Bounds on the spin states of two spin-1/2 ions joined by a ligand at 120°

The cluster has four orbitals and six electrons, with model parameters in eV:
- ions A and B: orbital d₁ at ε = 2; U = 3
- ligand L: orbitals x and y at ε = −6; U = 4, J = 1.2
Each atom has Σ εᵢnᵢ + U Σ nᵢ↑nᵢ↓, plus Kanamori's (U − 5J/2)nᵢnⱼ − 2J Sᵢ·Sⱼ + J(c†ᵢ↑c†ᵢ↓cⱼ↓cⱼ↑ + h.c.) for each pair of its orbitals. The hopping −t Σσ (c†ᵢσ cⱼσ + h.c.) has t = 1.3 for A(d₁)–L(x); t = −1.3 for B(d₁)–L(x); t = 0.75 for A(d₁)–L(y) and B(d₁)–L(y).

E(S) is this finite model's lowest energy with total spin S, measured from −8 eV, the rounded minimum without hopping. Which spin is lowest, and how much of the Hilbert space does a proof need?

Bounds are rounded outwards (lower ones down, upper ones up, after a tiny safety margin that can shift even round values). Differences and percentages come from the printed numbers.

Write n(s) for an atom with n electrons and spin s. The atomic multiplets used below are
- A and B: 0(0) at 0; 1(1/2) at 2; 2(0) at 7
- L: 2(1) at −11.6; 2(0) at −9.2 and −6.8; 3(1/2) at −12; 4(0) at −12

Sort the states of spin S into classes by the multiplet on each atom, merging classes that differ by a symmetry of the bond pattern. If a state's parts have lengths xₖ, then ⟨H⟩ ≥ Σ fₖxₖ² − 2Σ τₖₗxₖxₗ, where fₖ is class k's atomic energy and τₖₗ, for l < k, is the norm of the hopping between two classes. So this comparison matrix's lowest eigenvalue bounds E(S) from below. The matrix has five classes for S = 0 and three classes for S = 1.

class | A L B | f | τ to earlier rows, S = 0 | τ to earlier rows, S = 1 | x² at the bound, S = 0 | true weight
1 | 1(1/2) 4(0) 1(1/2) | 0 | – | – | 0.759 | 0.833
2 | 2(0) 4(0) 0(0) | 3 | – | no such state | 0.051 | 0.016
3 | 2(0) 3(1/2) 1(1/2) | 5 | 2.12 to 1, 2.12 to 2 | 2.12 to 1 | 0.183 | 0.146
4 | 2(0) 2(1) 2(0) | 10.4 | no such state | 2.12 to 3 | – | –
5 | 2(0) 2(0) 2(0) | 12.8 | 2.12 to 3 | no such state | 0.004 | 0.004
6 | 2(0) 2(0) 2(0) | 15.2 | 2.12 to 3 | no such state | 0.003 | 0.0009

With their entries unrounded, the matrices' lowest eigenvalues are at least −1.042 and −0.830. Next, keep all states below a cut in f. Alone they give an upper bound. Keeping their coupling to the rest, whose own block is replaced by floors from its comparison matrix, gives a lower bound. For S = 0 the cuts keep 1 and 7 of 10 states. The last row is a verified diagonalization, and the others took 0.04 s in all.

method | E(0) | E(1)
classes by charge alone | ≥ −1.022 | ≥ −0.830
classes by multiplet | ≥ −1.042 | ≥ −0.830
cut at 1 eV | [−1.042, 0.001] | [−0.830, 0.001]
cut at 6 eV | [−0.882, −0.822] | [−0.818, −0.779]
all states | [−0.8816, −0.8815] | [−0.8175, −0.8174]

For S = 0 the multiplet bound misses the last row's upper end by 0.1605 eV, or 18% of |E(0)|, which measures the gain from hopping. Making the true state's couplings between classes all negative changes nothing, so the slack comes from its parts not attaining the norms and floors. Finer classes needn't help: for S = 0, splitting the charge classes by multiplet lowers the bound. The ground state is a singlet, and the triplet is 64.0 to 64.2 meV higher. Given its upper bound, the rows down to classes by charge alone already exclude the other spin shown.

With every hopping scaled, the bound by multiplet and a numerical eigenvector give these brackets.

factor | E(0) | E(1) | width/|E(0)|
0.25 | [−0.05718, −0.05624] | [−0.05599, −0.05591] | 1.7%
0.5 | [−0.239, −0.224] | [−0.2203, −0.2191] | 6.7%
1.5 | [−2.383, −1.915] | [−1.723, −1.680] | 24%
2 | [−4.035, −3.220] | [−2.801, −2.715] | 25%